Closed-walk bounds for the Kitaev model on a 1/7-depleted honeycomb lattice, K = (3, 2, 3)

Spins 1/2, with their three Pauli matrices Γ, sit on an infinite honeycomb lattice with 1/7 of its sites removed. Its 2D cell has twelve sites (A1 to A6, B1 to B6), and B6(−1,0) is B6 shifted by (−1,0) cells. Each cell's 15 bonds form three symmetry classes:
class 1, K₁ = 3: A1–B1, A2–B2, A3–B3, A4–B4, A5–B6(−1,0), A6–B5 (making dimers)
class 2, K₂ = 2: A1–A2, A1–A6, A2–A3, A3–A4, A4–A5, A5–A6 (making hexagons)
class 3, K₃ = 3: B1–B4(1,−1), B2–B6, B3–B5(0,1) (making dimers)
A site uses a different Γ for each of its bonds in H = Σ K ΓᵢΓⱼ. Bound the ground-state energy per site, e, without assuming a flux sector.

Bounds are rounded outwards (lower ones down, upper ones up), and any percentage after “over” down. Gaps come from the printed bounds.

Kitaev's mapping turns H into free Majorana fermions with conserved bond signs uᵢⱼ = −uⱼᵢ = ±1. For the best signs, e = −⟨|ε|⟩/2, averaged over the eigenvalues ε of Mᵢⱼ = iKuᵢⱼ. Row sums show |ε| ≤ 7. The moments μₙ = ⟨εⁿ⟩ count closed walks, and odd loops cancel against their reverses. Let w₁ be the mean product of iu around these loops, from −1 (π flux) to 1:
w₁: A1–A2–A3–A4–A5–A6, one hexagon a cell
With ΣK² = 17 at A1 and 18 at B1,
  μ₂ = 35/2
  μ₄ = 951/2
  μ₆ = 14653 + 64w₁
  μ₈ = 962767/2 + 6656w₁
  μ₁₀ = 32928435/2 + 463680w₁

Cauchy–Schwarz gives e ≥ −√μ₂/2 ≥ −2.0917. An even polynomial that touches t = |ε| from above at 5/2 and 11/2 uses more:
  940775 + 242124t² − 5552t⁴ + 64t⁶ − 901120t = (2t − 5)²(2t − 11)²(311 + 64t + 4t²) ≥ 0.
Averaging gives 901120⟨|ε|⟩ ≤ 3475761 + 4096w₁, which is at most 3479857, at w₁ = 1. So e ≥ −3479857/1802240 > −1.9309.

For a trial sector, take u = 1 along each bond as listed. Then w₁ = 1, and this sector has μ₄ = 951/2 and μ₆ = 14717. Hölder's inequality gives e ≤ −√(μ₂³/μ₄)/2 ≤ −1.6786, and polynomials under |ε| of degree 8, 12, 16, 20 and 60 give −1.7985, −1.8454, −1.8694, −1.8778 and −1.8883. An uncertified band sum is −1.8885.

Any even polynomial above |ε| on [0, 7] bounds e from below once every loop is given its worst flux. A linear program picks one of each degree, and Sturm's theorem checks it. The last two columns describe the uncertified optimum, and like the gap they use the loop relations.
degree | loop types | e ≥ | with loop relations | relative gap to −1.8883 | touches at t | w₁
2 | 0 | −2.0917 | −2.0917 | 11% | 4.2 | –
4 | 0 | −1.9975 | −1.9975 | 5.8% | 3.5, 7.0 | –
6 | 1 | −1.9300 | −1.9300 | 2.2% | 2.4, 5.7 | 1
8 | 1 | −1.9147 | −1.9147 | 1.4% | 2.1, 5.3, 7.0 | 1
10 | 1 | −1.8989 | −1.8989 | 0.56% | 1.7, 4.5, 6.1 | 1
12 | 2 | −1.8962 | −1.8962 | 0.42% | 1.6, 4.3, 6.0, 7.0 | 1
14 | 2 | −1.8926 | −1.8926 | 0.23% | 1.4, 3.7, 5.1, 6.2 | 1
16 | 3 | −1.8919 | −1.8919 | 0.19% | 1.4, 3.5, 5.0, 6.2, 7.0 | 1
18 | 5 | −1.8905 | −1.8905 | 0.12% | 1.3, 2.9, 4.4, 5.5, 6.2 | 1
20 | 7 | −1.8903 | −1.8902 | 0.10% | 1.3, 2.7, 4.3, 5.4, 6.2, 7.0 | 1
The 39 loop relations at degree 20 are the linear inequalities that follow when two loops' signs fix that of a third.

The best lower bound is the table's entry for degree 20 with loop relations, from a separate polynomial that isn't printed. So −1.8902 ≤ e ≤ −1.8883. At degree 20 with the loop relations, w₁ ≤ −0.43 would force e ≥ −1.8882, so over 28% of those hexagons have zero flux. The 0.0019 between the bounds is too wide for this energy argument to fix the sign of w₁.